Nucleation of superconductivity at a surface in a reversing magnetic field

The linearized Ginzburg–Landau operator H = −∂²/∂x² + (−i∂/∂y − A(x))² + V(x) acts in the continuum half-plane, with ∂ψ/∂x = 0 at x = 0. The field B = A′ is −2 for 0 < x < 1, −1 for 1 < x < 2 and 1 for x > 2, and A(0) = 0. V is 0.5 for 0 < x < 1 and −0.5 for 1 < x < 2, and otherwise 0. Enclose E, the bottom of the spectrum.

Bounds are rounded outwards (lower ones down, upper ones up), and the least values of G and the parabolas' minima are rounded down. Gaps come from the printed numbers.

Here A = −2x, −x − 1 and x − 5 in turn. For ψ = e^(iky)f(x), the potential for f is (A − k)² + V, with lowest level E(k).

From above, take f = 9 + 16x − 4x² on 0 < x < 4.5, and 0 elsewhere.
x | ∫f² | ∫f′² | ∫Af² | ∫A²f²
0 to 1 | 3863/15 | 448/3 | −4787/15 | 49036/105
1 to 2 | 8423/15 | 64/3 | −42583/30 | 381509/105
2 to 4.5 | 2500/3 | 1000/3 | −44375/24 | 364375/84
The best k is ⟨A⟩ ≈ −2.1711, with energy 0.3050 + 5.1066 − 4.7137 − 0.0920 (the last from V), so E ≤ 0.606.

At k = −2.3, for any continuous F, expanding ∫(f′ + Ff)² ≥ 0 bounds E(k) by the least of G = F′ − F² + (A + 2.3)² + V.
x | F | G | least
0 to 0.25 | −2.88x | 2.91 − 9.2x − 4.2944x² | 0.341
0.25 to 0.5 | −0.49 − 0.92x | 4.6299 − 10.1016x + 3.1536x² | 0.367
0.5 to 0.75 | −0.99 + 0.08x | 4.8899 − 9.0416x + 3.9936x² | 0.355
0.75 to 1 | −1.26 + 0.44x | 4.6424 − 8.0912x + 3.8064x² | 0.357
1 to 1.25 | −2.26 + 1.44x | −2.4776 + 3.9088x − 1.0736x² | 0.357
1.25 to 1.5 | −1.76 + 1.04x | −0.8676 + 1.0608x − 0.0816x² | 0.330
1.5 to 1.75 | −1.46 + 0.84x | −0.1016 − 0.1472x + 0.2944x² | 0.340
1.75 to 2 | −1.11 + 0.64x | 0.5979 − 1.1792x + 0.5904x² | 0.342
2 to 2.25 | −0.23 + 0.2x | 7.4371 − 5.308x + 0.96x² | 0.354
2.25 to 2.5 | −0.68 + 0.4x | 7.2276 − 4.856x + 0.84x² | 0.337
2.5 to 2.75 | −1.08 + 0.56x | 6.6836 − 4.1904x + 0.6864x² | 0.350
2.75 to 3 | −1.3 + 0.64x | 6.24 − 3.736x + 0.5904x² | 0.345
3 to 3.25 | −1.42 + 0.68x | 5.9536 − 3.4688x + 0.5376x² | 0.358
3.25 to 3.5 | −1.42 + 0.68x | 5.9536 − 3.4688x + 0.5376x² | 0.358
above 3.5 | −2.19 + 0.9x | 3.3939 − 1.458x + 0.19x² | 0.596
The boundary term has the right sign, as F(0) = 0 ≥ 0, so E(−2.3) ≥ 0.330, against an uncertified estimate of 0.495.

Outside −5.5 ≤ k ≤ 2.5, |A − k| ≥ 2.5 for 0 ≤ x ≤ 2. Any zero of A − k then has 2.5 magnetic lengths of uniform field on each side. Cut out with Neumann ends, that oscillator starts above 0.98|B|, and the potential is higher everywhere else, so E(k) ≥ 0.98. In between, E(k) − k² is a minimum of functions linear in k, so it's concave and lies above its chords. Fine step potentials bound E(k) at each node:
k | E(k) ≥ | parabola below E back to the last node (rounded) | its minimum
−5.5 | 9.247 | – | –
−2.7 | 0.606 | k² + 5.1139k + 7.1236 | 0.606 at −2.7
−2.3 | 0.495 | k² + 4.7225k + 6.0668 | 0.491 at −2.36
−2 | 0.550 | k² + 4.4833k + 5.5167 | 0.491 at −2.24
−1.7 | 0.686 | k² + 4.1533k + 4.8567 | 0.550 at −2
−1 | 0.976 | k² + 3.1143k + 3.0903 | 0.665 at −1.56
−0.2 | 0.999 | k² + 1.2288k + 1.2048 | 0.827 at −0.61
0.7 | 0.999 | k² − 0.5000k + 0.8590 | 0.796 at 0.25
1.6 | 0.999 | k² − 2.3000k + 2.1190 | 0.796 at 1.15
2.5 | 0.999 | k² − 4.1000k + 4.9990 | 0.796 at 2.05
The weakest stretch, −2.7 to −2.3, gives E ≥ 0.491.

Finite elements at k = −2.303 give E ≤ 0.495095. Adding nodes where the bound is weakest, with each E(k) bounded to five places:
nodes | weakest k | lower | gap/max abs(B) | seconds
2 | −0.98 | −12 | 6.2 | 0.5
4 | −2.33 | −0.8 | 0.65 | 0.9
7 | −2.51 | 0.29 | 0.10 | 1
11 | −2.24 | 0.4916 | 0.0017 | 2
14 | −2.31 | 0.494999 | 4.8e-5 | 3
With 14 nodes, the parabolas stay above the unrounded upper bound outside [−2.32, −2.29], so any minimizing k lies there.

At k = −2.303, ⟨x⟩ ≈ 2.05, ⟨(A − k)²⟩ ≈ 0.304 and E″ ≈ 1.3, and the regions hold 0.0961, 0.3989 and 0.5050 of the state (uncertified). The band dips at least 0.504 below the bulk Landau level 1.